Band bottom of a hexagonal array of antidots with plane group p31m

A particle in the infinite continuum has H = −∇²/(4π²) + V. The cell is spanned by two unit vectors 120° apart. With centres in fractional coordinates, V = 8 in discs of radius 0.25 centred at (0, 0.35), (0.35, 0) and (0.65, 0.65); and V = 0 elsewhere. Bound its least energy E₀.

Bounds are rounded outwards (lower ones down, upper ones up), and each term in a sum's upper bound is rounded up. Percentage widths come from the printed numbers.

The discs fill f = 3×π×0.25²/(√3/2) ≈ 0.68017 of the cell. So ⟨V⟩ ≈ 5.4414, its variance is σ² ≈ 13.92, and 0 ≤ E₀ ≤ 5.45. Wave vectors are listed in the reciprocal basis, so exp(2πi G·r) is periodic for integers G = (h, j), and |G|² = (4/3)[h² + hj + j²]. The ground state is periodic, and every wave but the constant has kinetic energy t = |G|² ≥ 4/3. Temple's bound fails, since 4/3 doesn't exceed ⟨V⟩. Capping all those t at 4/3 lowers H to 4/3 + V minus 4/3 times the projector on the constant. So E is a lower bound if 4/3 + V − E is positive, with harmonic mean at least 4/3. At E = 0.85 that mean is 1/(0.68017/(4/3 + 7.15) + 0.31983/(4/3 − 0.85)) ≈ 1.348.

The Fourier coefficients are V(G) = V f F S, where F = 2J₁(x)/x at x = 2π|G| × radius, and S is the mean of exp(−2πi G·r) over the centres. Let w sum |V(G)|² over a set of equivalent G, so that by Parseval the w total σ². Off the constant, H ≥ t, so by the Schur complement any E below 4/3 with Σ w/(t − E) ≤ ⟨V⟩ − E is a lower bound. Try E = 1.18, with F and w calculated from unrounded values:

G | count | t | x | F | S | w | w/(t − 1.18) ≤
(1, 0) | 6 | 4/3 | 1.81 | 0.641 | −0.059 | 0.2503 | 1.633
(1, 1) | 6 | 4 | 3.14 | 0.181 | −0.495 − 0.856i | 5.706 | 2.024
(2, 0) | 6 | 16/3 | 3.63 | 0.046 | 0.127 | 0.00617 | 0.002
(2, 1) | 12 | 28/3 | 4.80 | −0.124 | 0.018 + 0.150i | 0.126 | 0.016
(3, 0) | 6 | 12 | 5.44 | −0.126 | 0.967 | 2.660 | 0.246
(2, 2) | 6 | 16 | 6.28 | −0.068 | −0.476 + 0.830i | 0.7430 | 0.051
(3, 1) | 12 | 52/3 | 6.54 | −0.044 | −0.149 − 0.177i | 0.0360 | 0.003
(4, 0) | 6 | 64/3 | 7.26 | 0.019 | −0.206 | 0.00281 | 0.001

The remaining 4.39, or 32% of σ², has t ≥ 76/3 and adds at most 0.182. The total, 4.158, is under ⟨V⟩ − E ≥ 4.261, so E₀ ≥ 1.18, which beats 0.85.

Now keep all waves below t = Λ, and write [g] for a function's matrix in them. Schur's bound subtracts ([V²] − [V]²)/(Λ − E) from [V]. Capping the kinetic energy at Λ replaces [V] by [1/(Λ + V − E)]⁻¹ − Λ + E, since a positive g is at least [1/g]⁻¹. Either way, E is a lower bound if t plus that matrix has no eigenvalue below E.

waves | Λ | Ritz (upper) | Schur | capped | width/(⟨V⟩ − E₀) | time
1 | 4/3 | 5.45 | −0.88 | 0.85 | 220% | 6 ms
7 | 4 | 4.94 | 0.47 | 2.11 | 136% | 6 ms
19 | 28/3 | 4.00 | 2.15 | 2.87 | 54% | 7 ms
73 | 28 | 3.44 | 3.22 | 3.26 | 8.6% | 23 ms
199 | 76 | 3.363 | 3.330 | 3.332 | 1.5% | 0.2 s
595 | 676/3 | 3.3543 | 3.3481 | 3.3482 | 0.29% | 3.1 s

So 3.3482 ≤ E₀ ≤ 3.3543. The table's percentages take ⟨V⟩ − E₀ as 2.0871. From 73 waves on, the width falls about as Λ^−1.6. The Ritz state has kinetic energy 1.6, and 22% of its weight in the discs, which fill 68%.

Second-order perturbation theory has Σw/t ≈ 0.188 + 1.427 + 0.001 + 0.014 + 0.222 + 0.046 + 0.002 + 0.0001, plus at most 0.174. Its energy, in [3.36, 3.55], is provably too high.

At other strengths:

V scaled by | ⟨V⟩ | capped, one wave | E₀ from 199 waves
−1 | −5.44 | −7.62 | [−6.722, −6.712]
0.25 | 1.36 | 0.68 | [1.225, 1.228]
1 | 5.44 | 0.85 | [3.332, 3.363]
4 | 21.77 | 0.89 | [5.56, 5.80]